Five strictly correlated electrons in a harmonic wire

On a continuous line, ρ is the density of oscillator levels of unit length, occupied by 2 in n = 0, 1 in n = 1 and 2 in n = 3. Pairs at distance d repel with w = 1/(d + 1). V is the least mean repulsion of any plan, a joint distribution of the five positions with density ρ.

Bounds on the repulsion are rounded outwards (lower ones down, upper ones up), but the terms of a sum to the nearest. Gaps come from the printed numbers.

Let N(x) be the mean number to the left of x. For falling, convex w, Seidl's plan is optimal (Colombo, De Pascale and Di Marino): draw t uniformly from (0, 1), and put the electrons where N(x) = t, t + 1, t + 2, t + 3 and t + 4. It keeps the count in every interval as steady as whole numbers allow. Here the electrons' territories meet at x = −1.19, −0.39, 0.39 and 1.19.

To bound its energy, cut t into K equal slices. Since w is convex, a pair's mean repulsion in a slice is at least w at its mean distance (Jensen), and at most the chord of w there, drawn across all distances that the positions' ranges allow (w at the least, if they are unbounded). For K = 5, with the chords from unrounded positions:
t | ranges of the positions | mean positions | repulsion ≥ | ≤
0 to 0.2 | −∞ to −2.38, −1.19 to −0.95, −0.39 to −0.25, 0.39 to 0.53, 1.19 to 1.53 | −2.671, −1.064, −0.324, 0.461, 1.361 | 0.3836 + 0.2988 + 0.2420 + 0.1987 + 0.5747 + 0.3960 + 0.2920 + 0.5602 + 0.3724 + 0.5263 ≥ 3.844 | 4.026
0.2 to 0.4 | −2.38 to −2.08, −0.95 to −0.79, −0.25 to −0.09, 0.53 to 0.65, 1.53 to 1.82 | −2.22, −0.87, −0.17, 0.59, 1.68 | 0.42553 + 0.32787 + 0.26247 + 0.20408 + 0.58824 + 0.40650 + 0.28169 + 0.56818 + 0.35088 + 0.47847 ≥ 3.893 | 3.921
0.4 to 0.6 | −2.08 to −1.82, −0.79 to −0.65, −0.09 to 0.09, 0.65 to 0.79, 1.82 to 2.08 | −1.95, −0.72, 0.00, 0.72, 1.95 | 0.4484 + 0.3390 + 0.2725 + 0.2041 + 0.5814 + 0.4098 + 0.2725 + 0.5814 + 0.3390 + 0.4484 ≥ 3.896 | 3.921
0.6 to 0.8 | −1.82 to −1.53, −0.65 to −0.53, 0.09 to 0.25, 0.79 to 0.95, 2.08 to 2.38 | −1.68, −0.59, 0.17, 0.87, 2.22 | 0.47847 + 0.35088 + 0.28169 + 0.20408 + 0.56818 + 0.40650 + 0.26247 + 0.58824 + 0.32787 + 0.42553 ≥ 3.893 | 3.921
0.8 to 1 | −1.53 to −1.19, −0.53 to −0.39, 0.25 to 0.39, 0.95 to 1.19, 2.38 to ∞ | −1.361, −0.461, 0.324, 1.064, 2.671 | 0.5263 + 0.3724 + 0.2920 + 0.1987 + 0.5602 + 0.3960 + 0.2420 + 0.5747 + 0.2988 + 0.3836 ≥ 3.844 | 4.026

Averaging over the slices, with the last upper bound standing for V in gap/V:
K | V ≥ | V ≤ | gap/V | time
1 | 3.85 | 6.06 | 57% | 0.02 s
2 | 3.86 | 4.33 | 12% | 0.03 s
5 | 3.8740 | 3.9630 | 2.3% | 0.07 s
20 | 3.8764 | 3.8864 | 0.26% | 0.2 s
100 | 3.87679 | 3.87790 | 0.029% | 0.9 s
500 | 3.876835 | 3.876989 | 0.0040% | 5 s

The dual certificate is the Kantorovich potential u, whose slope at x is the leftward force from the other electrons when one is at x. With u(−∞) = 0, uncertified and from unrounded positions:
x | ρ | N(x) | the others | u′ | u
−3 | 0.095 | 0.022 | −1.2, −0.4, 0.4, 1.2 | 0.29 | 1.05
−2.5 | 0.43 | 0.140 | −1.0, −0.3, 0.5, 1.4 | 0.36 | 1.22
−2 | 0.79 | 0.459 | −0.7, 0.0, 0.7, 1.9 | 0.43 | 1.41
−1.5 | 0.59 | 0.821 | −0.5, 0.3, 1.0, 2.4 | 0.51 | 1.64
−1 | 0.97 | 1.154 | −2.5, −0.3, 0.5, 1.5 | 0.42 | 1.89
−0.5 | 1.6 | 1.840 | −1.5, 0.3, 1.0, 2.5 | 0.28 | 2.08
0 | 1.1 | 2.500 | −1.9, −0.7, 0.7, 1.9 | 0.00 | 2.11
0.5 | 1.6 | 3.160 | −2.5, −1.0, −0.3, 1.5 | −0.28 | 2.08
1 | 0.97 | 3.846 | −1.5, −0.5, 0.3, 2.5 | −0.42 | 1.89
1.5 | 0.59 | 4.179 | −2.4, −1.0, −0.3, 0.5 | −0.51 | 1.64
2 | 0.79 | 4.541 | −1.9, −0.7, 0.0, 0.7 | −0.43 | 1.41
2.5 | 0.43 | 4.860 | −1.4, −0.5, 0.3, 1.0 | −0.36 | 1.22
3 | 0.095 | 4.978 | −1.2, −0.4, 0.4, 1.2 | −0.29 | 1.05